Concavity between exact solutions for a cosh-type well on the line

(a) A particle on the line has H = −d²/dx² + V with V = cosh⁴x − 8 cosh²x (ħ²/2m = 1). E₀ is its lowest energy. Enclose E₀ using nearby potentials whose lowest states are known in closed form.
(b) As in (a), with V = (9/4) cosh⁴x − (51/4) cosh²x.
(c) As in (a), with V = 4 cosh⁴x − 18 cosh²x.

Bounds, including those on roots, are rounded outwards (lower ones down, upper ones up). Gaps and percentages come from the rounded numbers as printed.

(a) The ground state has no node, so work among even states. Put y = sech²x ∈ (0, 1], so that y′ = −2y tanh x, tanh²x = 1 − y and V = 1/y² − 8/y.

Let λ be the coefficient of 1/y in V, here −8. The lowest level E(λ) is a minimum of linear functions, so it is concave. With φ = e^(−(1/2)cosh²x) cosh x,
  Hφ = [(λ + 5)/y − 4]φ
  H((1/y)φ) = [(λ + 9)/y² − 16/y + 6]φ
  H((1/y²)φ) = [(λ + 13)/y³ − 36/y² + 20/y]φ
At λ = −4N − 5, H keeps polynomials of degree N in 1/y, times φ. The N + 1 eigenfunctions so found have at most N nodes in x > 0, so they are the lowest.

N = 0, λ = −5: E = −4.

N = 1, λ = −9: the matrix [[−4, 6], [−4, −16]] has the characteristic polynomial E² + 20E + 88, with lowest root −10 − 2√3, between −13.4642 and −13.4641.

N = 2, λ = −13: the matrix [[−4, 6, 0], [−8, −16, 20], [0, −4, −36]] has the characteristic polynomial (E + 16)(E² + 40E + 272), with lowest root −20 − 8√2, between −31.3138 and −31.3137.

The chord from N = 0 to 1 lies under the curve, so E₀ ≥ (1/4)(−4) + (3/4)(−13.4642) ≥ −11.0982. The chord from N = 2 to 1, continued, lies over it: E₀ ≤ (5/4)(−13.4641) − (1/4)(−31.3138) ≤ −9.0016.

So −11.0982 ≤ E₀ ≤ −9.0016, a gap of 37% of the zero-point energy (5.63). Numerically (uncertified) E₀ ≈ −10.36546. On the same scale the lower bound misses it by 13%, and the upper by 24%.

(b) Put y = sech²x ∈ (0, 1], so that y′ = −2y tanh x, tanh²x = 1 − y and V = 9/(4y²) − 51/(4y).

Let λ be the coefficient of 1/y in V, here −51/4. With φ = e^(−(3/4)cosh²x) cosh x,
  Hφ = [(λ + 33/4)/y − 11/2]φ
  H((1/y)φ) = [(λ + 57/4)/y² − 39/(2y) + 6]φ
  H((1/y²)φ) = [(λ + 81/4)/y³ − 83/(2y²) + 20/y]φ
At λ = −6N − 33/4, H keeps polynomials of degree N in 1/y, times φ.

N = 0, λ = −33/4: E = −11/2.

N = 1, λ = −57/4: the matrix [[−11/2, 6], [−6, −39/2]] has the characteristic polynomial E² + 25E + 573/4, with lowest root −25/2 − √13, between −16.1056 and −16.1055.

N = 2, λ = −81/4: the matrix [[−11/2, 6, 0], [−12, −39/2, 20], [0, −6, −83/2]] has the characteristic polynomial (2E + 23)(4E² + 220E + 2817)/8, with lowest root −55/2 − 2√13, between −34.7112 and −34.7111.

The chord from N = 0 to 1 lies under the curve, so E₀ ≥ (1/4)(−5.5) + (3/4)(−16.1056) ≥ −13.4542. The chord from N = 2 to 1, continued, lies over it: E₀ ≤ (5/4)(−16.1055) − (1/4)(−34.7112) ≤ −11.454.

A rough trial state does no better. Take ψ = (1 − 2y/3)φ with φ = sech⁴x, so that ψ′/φ = (4y − 4) tanh x. Averaging over the normalized φ², ⟨yⁿ⁺¹⟩/⟨yⁿ⟩ = 2(n + 4)/(2n + 9), so ⟨1/y²⟩ = 35/24, ⟨1/y⟩ = 7/6, ⟨y⟩ = 8/9, ⟨y²⟩ = 80/99 and ⟨y³⟩ = 320/429. Then
  norm = ⟨1 − 4y/3 + 4y²/9⟩ = 1 − 32/27 + 320/891 = 155/891
  kinetic = ⟨16 − 48y + 48y² − 16y³⟩ = 16 − 128/3 + 1280/33 − 5120/429 = 80/429
  potential = ⟨9/(4y²) − 63/(4y) + 18 − 17y/3⟩ = 105/32 − 147/8 + 18 − 136/27 = −1841/864
and E₀ ≤ (80/429 − 1841/864)/(155/891) < −11.1766.

So −13.4542 ≤ E₀ ≤ −11.4540, a gap of 38% of the zero-point energy (5.20). Numerically (uncertified) E₀ ≈ −12.86502. On the same scale the lower bound misses it by 11%, and the upper bounds −11.4540 and −11.1766 by 27% and 32%.

(c) Put y = sech²x ∈ (0, 1], so that y′ = −2y tanh x, tanh²x = 1 − y and V = 4/y² − 18/y.

Let λ be the coefficient of 1/y in V, here −18. With φ = e^(−cosh²x) cosh x,
  Hφ = [(λ + 12)/y − 7]φ
  H((1/y)φ) = [(λ + 20)/y² − 23/y + 6]φ
  H((1/y²)φ) = [(λ + 28)/y³ − 47/y² + 20/y]φ
At λ = −8N − 12, H keeps polynomials of degree N in 1/y, times φ.

N = 0, λ = −12: E = −7.

N = 1, λ = −20: the matrix [[−7, 6], [−8, −23]] has the characteristic polynomial (E + 11)(E + 19), with lowest root −19.

N = 2, λ = −28: the matrix [[−7, 6, 0], [−16, −23, 20], [0, −8, −47]] has the characteristic polynomial E³ + 77E² + 1827E + 13199, with lowest root between −38.2804 and −38.2803.

The chord from N = 0 to 1 lies under the curve, so E₀ ≥ (1/4)(−7) + (3/4)(−19) ≥ −16. The chord from N = 2 to 1, continued, lies over it: E₀ ≤ (5/4)(−19) − (1/4)(−38.2804) ≤ −14.1799.

A trial state does better. Take ψ = (1 − 2y/3)φ with φ = sech⁴x, so that ψ′/φ = (4y − 4) tanh x. Averaging over the normalized φ², ⟨yⁿ⁺¹⟩/⟨yⁿ⟩ = 2(n + 4)/(2n + 9), so ⟨1/y²⟩ = 35/24, ⟨1/y⟩ = 7/6, ⟨y⟩ = 8/9, ⟨y²⟩ = 80/99 and ⟨y³⟩ = 320/429. Then
  norm = ⟨1 − 4y/3 + 4y²/9⟩ = 1 − 32/27 + 320/891 = 155/891
  kinetic = ⟨16 − 48y + 48y² − 16y³⟩ = 16 − 128/3 + 1280/33 − 5120/429 = 80/429
  potential = ⟨4/y² − 70/(3y) + 232/9 − 8y⟩ = 35/6 − 245/9 + 232/9 − 64/9 = −49/18
and E₀ ≤ (80/429 − 49/18)/(155/891) = −58743/4030 < −14.5764.

So −16.0000 ≤ E₀ ≤ −14.5764, a gap of 30% of the zero-point energy (4.70). Numerically (uncertified) E₀ ≈ −15.54773. On the same scale the lower bound misses it by 9.6%, and the upper bounds −14.1799 and −14.5764 by 29% and 21%.